Temple–Kato bounds from the top down for a well between two plateaus

(a) A particle on the line has H = −d²/dx² + V with V = 36 tanh⁴x + (1/2) tanh²x − 4 tanh x (ħ²/2m = 1). E₀ < E₁ < … are its levels. Starting from a crude lower bound on E₂, enclose E₁ and then E₀.
(b) As in (a), with V = 60 tanh⁴x + (1/2) tanh²x − 4 tanh x.

Bounds are rounded outwards (lower ones down, upper ones up), and energy variances are rounded up. Gaps and percentages come from the rounded numbers as printed.

(a) Put t = tanh x ∈ (−1, 1), so that t′ = 1 − t² and V = 36t⁴ + t²/2 − 4t, which tends to 81/2 on the left and 65/2 on the right.

Let E₂ mean the edge of the continuum if there is no third level. The Rosen–Morse potential V₀ = 30t² − 4t has levels eₙ = 30 − (5 − n)² − 4/(5 − n)² while 5 − n > √2, and a continuum from 26. Since
  V − V₀ + 49/8 = 36t⁴ − 59t²/2 + 49/8 = 36(t² − 59/144)² + 47/576 ≥ 0
min–max gives E₂ ≥ 185/9 − 49/8 = 1039/72 > 43/3.

Write η for a state's mean energy and σ² for its variance. For χ = (t − 1/6)φ with φ = e^(x/2) (sech x)^(7/2), (H − 10)χ = (36t⁵ − 6t⁴ − 97t³/4 + 73t²/24 + 7t/3 + 1/8)φ. Averaging over the normalized φ², (n + 7)⟨tⁿ⁺¹⟩ = n⟨tⁿ⁻¹⟩ + ⟨tⁿ⟩, so ⟨t⟩ = 1/7, ⟨t²⟩ = 1/7, ⟨t³⟩ = 1/21, ⟨t⁴⟩ = 1/21, ⟨t⁵⟩ = 5/231, ⟨t⁶⟩ = 5/231, ⟨t⁷⟩ = 5/429, ⟨t⁸⟩ = 5/429, ⟨t⁹⟩ = 1/143 and ⟨t¹⁰⟩ = 1/143. Then
  ‖χ‖² = ⟨t² − t/3 + 1/36⟩ = 1/7 − 1/21 + 1/36 = 31/252
  (χ, (H − 10)χ) = ⟨36t⁶ − 12t⁵ − 93t⁴/4 + 85t³/12 + 263t²/144 − 19t/72 − 1/48⟩ = 60/77 − 20/77 − 31/28 + 85/252 + 263/1008 − 19/504 − 1/48 = −19/396
  ‖(H − 10)χ‖² = ⟨1296t¹⁰ − 432t⁹ − 1710t⁸ + 510t⁷ + 11513t⁶/16 − 7993t⁵/48 − 60719t⁴/576 + 1171t³/144 + 1787t²/288 + 7t/12 + 1/64⟩ = 1296/143 − 432/143 − 2850/143 + 850/143 + 57565/3696 − 39965/11088 − 60719/12096 + 1171/3024 + 1787/2016 + 1/12 + 1/64 = 23437/61776
so η₁ = 10 + (−19/396)/(31/252) = 3277/341 and σ₁² = (23437/61776)/(31/252) − (133/341)² < 2.94. As (H − E₁)(H − 43/3) ≥ 0, E₁ ≥ 3277/341 − 2.94/(43/3 − 3277/341) > 8.987.

Now E₁ ≥ 35/4 serves in Temple's inequality for the lowest level. For ψ = φ = e^(x/2) sech⁴x, (H − 15/4)ψ = (36t⁴ − 39t²/2)φ. Averaging over the normalized φ², (n + 8)⟨tⁿ⁺¹⟩ = n⟨tⁿ⁻¹⟩ + ⟨tⁿ⟩, so ⟨t²⟩ = 1/8, ⟨t⁴⟩ = 3/80, ⟨t⁶⟩ = 1/64 and ⟨t⁸⟩ = 1/128. Then
  (ψ, (H − 15/4)ψ) = ⟨36t⁴ − 39t²/2⟩ = 27/20 − 39/16 = −87/80
  ‖(H − 15/4)ψ‖² = ⟨1296t⁸ − 1404t⁶ + 1521t⁴/4⟩ = 81/8 − 351/16 + 4563/320 = 783/320
so η = 15/4 − 87/80 = 213/80 and σ² = 783/320 − (87/80)² = 8091/6400. Thus E₀ ≥ 213/80 − (8091/6400)/(35/4 − 213/80) = 2391/974 > 2.454.

Since E₀ ≤ 213/80, also (H − 213/80)(H − E₁) ≥ 0, and χ gives Kato's E₁ ≤ 3277/341 + 2.94/(3277/341 − 213/80) < 10.034.

So 2.454 ≤ E₀ ≤ 2.663, a gap of 6.0% of the zero-point energy (3.48). Numerically (uncertified) E₀ ≈ 2.6133. On the same scale the lower bound misses it by 4.6%, and the upper by 1.4%. The interval 8.987 ≤ E₁ ≤ 10.034, around the numerical 9.5350, is 15% of the numerical spacing.

(b) Put t = tanh x ∈ (−1, 1), so that t′ = 1 − t² and V = 60t⁴ + t²/2 − 4t, which tends to 129/2 on the left and 113/2 on the right.

The Rosen–Morse potential V₀ = 42t² − 4t has levels eₙ = 42 − (6 − n)² − 4/(6 − n)² while 6 − n > √2, and a continuum from 38. Since
  V − V₀ + 36/5 = 60t⁴ − 83t²/2 + 36/5 = 60(t² − 83/240)² + 23/960 ≥ 0
min–max gives E₂ ≥ 103/4 − 36/5 = 371/20 > 37/2.

For χ = (t − 1/8)φ with φ = e^(x/2) sech⁵x, (H − 12)χ = (60t⁵ − 15t⁴/2 − 83t³/2 + 91t²/16 + 37t/8 − 3/32)φ. Averaging over the normalized φ², (n + 10)⟨tⁿ⁺¹⟩ = n⟨tⁿ⁻¹⟩ + ⟨tⁿ⟩, so ⟨t⟩ = 1/10, ⟨t²⟩ = 1/10, ⟨t³⟩ = 1/40, ⟨t⁴⟩ = 1/40, ⟨t⁵⟩ = 1/112, ⟨t⁶⟩ = 1/112, ⟨t⁷⟩ = 1/256, ⟨t⁸⟩ = 1/256, ⟨t⁹⟩ = 1/512 and ⟨t¹⁰⟩ = 1/512. Then
  ‖χ‖² = ⟨t² − t/4 + 1/64⟩ = 1/10 − 1/40 + 1/64 = 29/320
  (χ, (H − 12)χ) = ⟨60t⁶ − 15t⁵ − 649t⁴/16 + 87t³/8 + 501t²/128 − 43t/64 + 3/256⟩ = 15/28 − 15/112 − 649/640 + 87/320 + 501/1280 − 43/640 + 3/256 = −1/224
  ‖(H − 12)χ‖² = ⟨3600t¹⁰ − 900t⁹ − 19695t⁸/4 + 1305t⁷ + 35071t⁶/16 − 8843t⁵/16 − 89631t⁴/256 + 3865t³/64 + 5203t²/256 − 111t/128 + 9/1024⟩ = 225/32 − 225/128 − 19695/1024 + 1305/256 + 35071/1792 − 8843/1792 − 89631/10240 + 773/512 + 5203/2560 − 111/1280 + 9/1024 = 34771/71680
so η₁ = 12 + (−1/224)/(29/320) = 2426/203 and σ₁² = (34771/71680)/(29/320) − (10/203)² < 5.36. As (H − E₁)(H − 37/2) ≥ 0, E₁ ≥ 2426/203 − 5.36/(37/2 − 2426/203) > 11.132.

Now E₁ ≥ 11 serves in Temple's inequality for the lowest level. For ψ = φ = e^(x/2) sech⁵x, (H − 19/4)ψ = (60t⁴ − 59t²/2 + t)φ. With the same moments,
  (ψ, (H − 19/4)ψ) = ⟨60t⁴ − 59t²/2 + t⟩ = 3/2 − 59/20 + 1/10 = −27/20
  ‖(H − 19/4)ψ‖² = ⟨3600t⁸ − 3540t⁶ + 120t⁵ + 3481t⁴/4 − 59t³ + t²⟩ = 225/16 − 885/28 + 15/14 + 3481/160 − 59/40 + 1/10 = 4377/1120
so η = 19/4 − 27/20 = 17/5 and σ² = 4377/1120 − (27/20)² < 2.09. Thus E₀ ≥ 17/5 − 2.09/(11 − 17/5) = 25/8 = 3.125.

Since E₀ ≤ 17/5, also (H − 17/5)(H − E₁) ≥ 0, and χ gives Kato's E₁ ≤ 2426/203 + 5.36/(2426/203 − 17/5) < 12.578.

So 3.125 ≤ E₀ ≤ 3.400, a gap of 6.8% of the zero-point energy (4.07). Numerically (uncertified) E₀ ≈ 3.3363. On the same scale the lower bound misses it by 5.2%, and the upper by 1.6%. The interval 11.132 ≤ E₁ ≤ 12.578, around the numerical 11.8708, is 17% of the numerical spacing.